The best order of 9 unequal screened charges in a linear harmonic trap

9 classical particles move on the x axis: 3 of kind A (charge q = 2, trap energy 1.5x²), 4 of kind B (charge q = 3, trap energy 0.5x²) and 2 of kind C (charge q = 3, trap energy 1.5x²). A pair at distance r adds qq′ exp(−r)/r. Find the order in the ground state, and enclose its energy E₀.

Bounds, including the cost of other orders, are rounded outwards (lower ones down, upper ones up), and the closest rival's energy down and its slack up. Percentages come from the printed bounds.

Clusters first. Write each trap energy as kx²/2. The k total 19, so Lagrange's identity bounds the trap energy below by Σ_pairs kk′r²/38, and each pair can be minimized alone.
pair | number | energy | best r | minimum
AA | 3 | (9/38)r² + 4 exp(−r)/r | 1.632 | 1.1101
AB | 12 | (3/38)r² + 6 exp(−r)/r | 2.316 | 0.6791
AC | 6 | (9/38)r² + 6 exp(−r)/r | 1.802 | 1.3184
BB | 6 | (1/38)r² + 9 exp(−r)/r | 3.134 | 0.3835
BC | 8 | (3/38)r² + 9 exp(−r)/r | 2.525 | 0.7887
CC | 1 | (9/38)r² + 9 exp(−r)/r | 1.983 | 1.5561
So E₀ ≥ 29.55. The sum of a triple's three such pair energies has the minimum (certified as below) AAA 4.185 (×1), AAB 2.851 (×12), AAC 4.630 (×6), BAB 1.892 (×18), BAC 3.165 (×24), CAC 5.093 (×3), BBB 1.589 (×4), BCB 2.196 (×12), BCC 3.709 (×4). Each pair lies in 7 triples, and dividing the total by 7 gives E₀ ≥ 34.14. The 126 clusters of 4, divided by 21, give 38.96. The 126 clusters of 5, divided by 35, give 43.45.

In a fixed order each pair energy is convex in x′ − x, so it lies above its tangent at trial positions, a constant force qq′ e⁻ʳ(1 + r)/r². The particles then decouple. With G the net force on one from the others, minimizing kx²/2 − Gx gives E ≥ E_trial − Σ (kx − G)²/(2k) for that whole order. Take BBCAAACBB at −3.91, −2.6, −1.47, −0.66, 0, 0.66, 1.47, 2.6, 3.91. For each later particle, a row gives the distance, the pair energy and the force on that particle.
B₁ | 1.31, 1.8537, 3.269 | 2.44, 0.3215, 0.453 | 3.25, 0.0716, 0.094 | 3.91, 0.0308, 0.039 | 4.57, 0.0136, 0.017 | 5.38, 0.0077, 0.009 | 6.51, 0.0021, 0.002 | 7.82, 0.0005, 0.001
B₂ | 1.13, 2.5728, 4.85 | 1.94, 0.4444, 0.674 | 2.6, 0.1714, 0.237 | 3.26, 0.0707, 0.092 | 4.07, 0.0378, 0.047 | 5.2, 0.0095, 0.011 | 6.51, 0.0021, 0.002
C₃ | 0.81, 3.2952, 7.363 | 1.47, 0.9385, 1.577 | 2.13, 0.3348, 0.492 | 2.94, 0.1618, 0.217 | 4.07, 0.0378, 0.047 | 5.38, 0.0077, 0.009
A₄ | 0.66, 3.1324, 7.879 | 1.32, 0.8095, 1.423 | 2.13, 0.3348, 0.492 | 3.26, 0.0707, 0.092 | 4.57, 0.0136, 0.017
A₅ | 0.66, 3.1324, 7.879 | 1.47, 0.9385, 1.577 | 2.6, 0.1714, 0.237 | 3.91, 0.0308, 0.039
A₆ | 0.81, 3.2952, 7.363 | 1.94, 0.4444, 0.674 | 3.25, 0.0716, 0.094
C₇ | 1.13, 2.5728, 4.85 | 2.44, 0.3215, 0.453
B₈ | 1.31, 1.8537, 3.269
particle | G | kx | slack
B₁ | −3.884 | −3.91 | 0.00034
B₂ | −2.644 | −2.6 | 0.00097
C₃ | −4.402 | −4.41 | 1.1×10⁻⁵
A₄ | −1.772 | −1.98 | 0.0072
A₅ | 0 | 0 | 0
A₆ | 1.772 | 1.98 | 0.0072
C₇ | 4.402 | 4.41 | 1.1×10⁻⁵
B₈ | 2.644 | 2.6 | 0.00097
B₉ | 3.884 | 3.91 | 0.00034
The rows' pair energies sum to 2.3015 + 3.3087 + 4.7758 + 4.361 + 4.2731 + 3.8112 + 2.8943 + 1.8537, and the trap adds 29.8376. The minimum for BBCAAACBB is therefore in [57.399, 57.417].

trial for BBCAAACBB | lower | upper | gap/E₀
equal spacing 1 from −4, matched to the equilibrium | 15 | 65 | 87%
equilibrium rounded to 0.1 | 56.1 | 57.6 | 2.6%
equilibrium rounded to 0.01 | 57.399 | 57.417 | 0.031%
equilibrium rounded to 0.001 | 57.41531 | 57.41578 | 0.00082%
Measured from the final upper bound, the cluster bounds leave 49%, 41%, 32% and 24%.

The closest rival, BBACAACBB, taken at −3.86, −2.55, −1.52, −0.73, 0.03, 0.68, 1.49, 2.62, 3.93, has the unbalanced forces 0.003, 0.075, −0.158, 0.298, −0.398, 0.167, 0.027, 0.041, −0.044, so it can't go below its energy less its slack, 58.147 − 0.055 = 58.092. Certifying all 636 orders (up to reflection) at their equilibria, in interval arithmetic, took 1.8 s. The table has the lowest 14 and the highest two.
rank | order | spacings | E, at least
1 | BBCAAACBB | 1.31, 1.13, 0.81, 0.66, 0.66, 0.81, 1.13, 1.31 | 57.41575
2 | BBACAACBB | 1.31, 1.02, 0.79, 0.75, 0.66, 0.81, 1.13, 1.30 | 58.145
3 | BBAAACCBB | 1.32, 1.02, 0.70, 0.65, 0.75, 0.91, 1.13, 1.30 | 58.240
4 | BBAACACBB | 1.31, 1.02, 0.70, 0.75, 0.75, 0.81, 1.13, 1.30 | 58.401
5 | BBACACABB | 1.31, 1.02, 0.79, 0.75, 0.75, 0.79, 1.02, 1.31 | 58.89
6 | BBAACCABB | 1.31, 1.02, 0.70, 0.75, 0.85, 0.79, 1.02, 1.31 | 59.20
7 | BBBAAACCB | 1.27, 1.07, 0.89, 0.67, 0.65, 0.77, 0.96, 1.40 | 59.79
8 | BBBCAAACB | 1.26, 1.07, 0.99, 0.77, 0.65, 0.67, 0.87, 1.41 | 59.83
9 | BBBAACACB | 1.27, 1.07, 0.89, 0.67, 0.74, 0.76, 0.86, 1.40 | 60.23
10 | BBBACAACB | 1.26, 1.07, 0.89, 0.76, 0.74, 0.67, 0.86, 1.40 | 60.24
11 | BACAACBBB | 1.29, 0.83, 0.77, 0.65, 0.77, 0.99, 1.07, 1.26 | 60.92
12 | BBCAAABCB | 1.30, 1.13, 0.81, 0.65, 0.64, 0.80, 0.92, 1.37 | 61.30
13 | BACACABBB | 1.29, 0.83, 0.77, 0.74, 0.76, 0.89, 1.07, 1.26 | 61.35
14 | BACCAABBB | 1.29, 0.83, 0.87, 0.74, 0.67, 0.88, 1.07, 1.26 | 61.39
635 | AABBBBCCA | 0.71, 0.66, 0.77, 0.76, 0.76, 0.76, 0.82, 0.82 | 95.97
636 | AACBBBBCA | 0.74, 0.70, 0.75, 0.76, 0.76, 0.77, 0.77, 0.79 | 96.26
The first equilibrium's energy is at most 57.41576. So 57.41575 ≤ E₀ ≤ 57.41576, and the ground state is BBCAAACBB. Any inequivalent order costs at least 0.72 more, about 1.3% of E₀.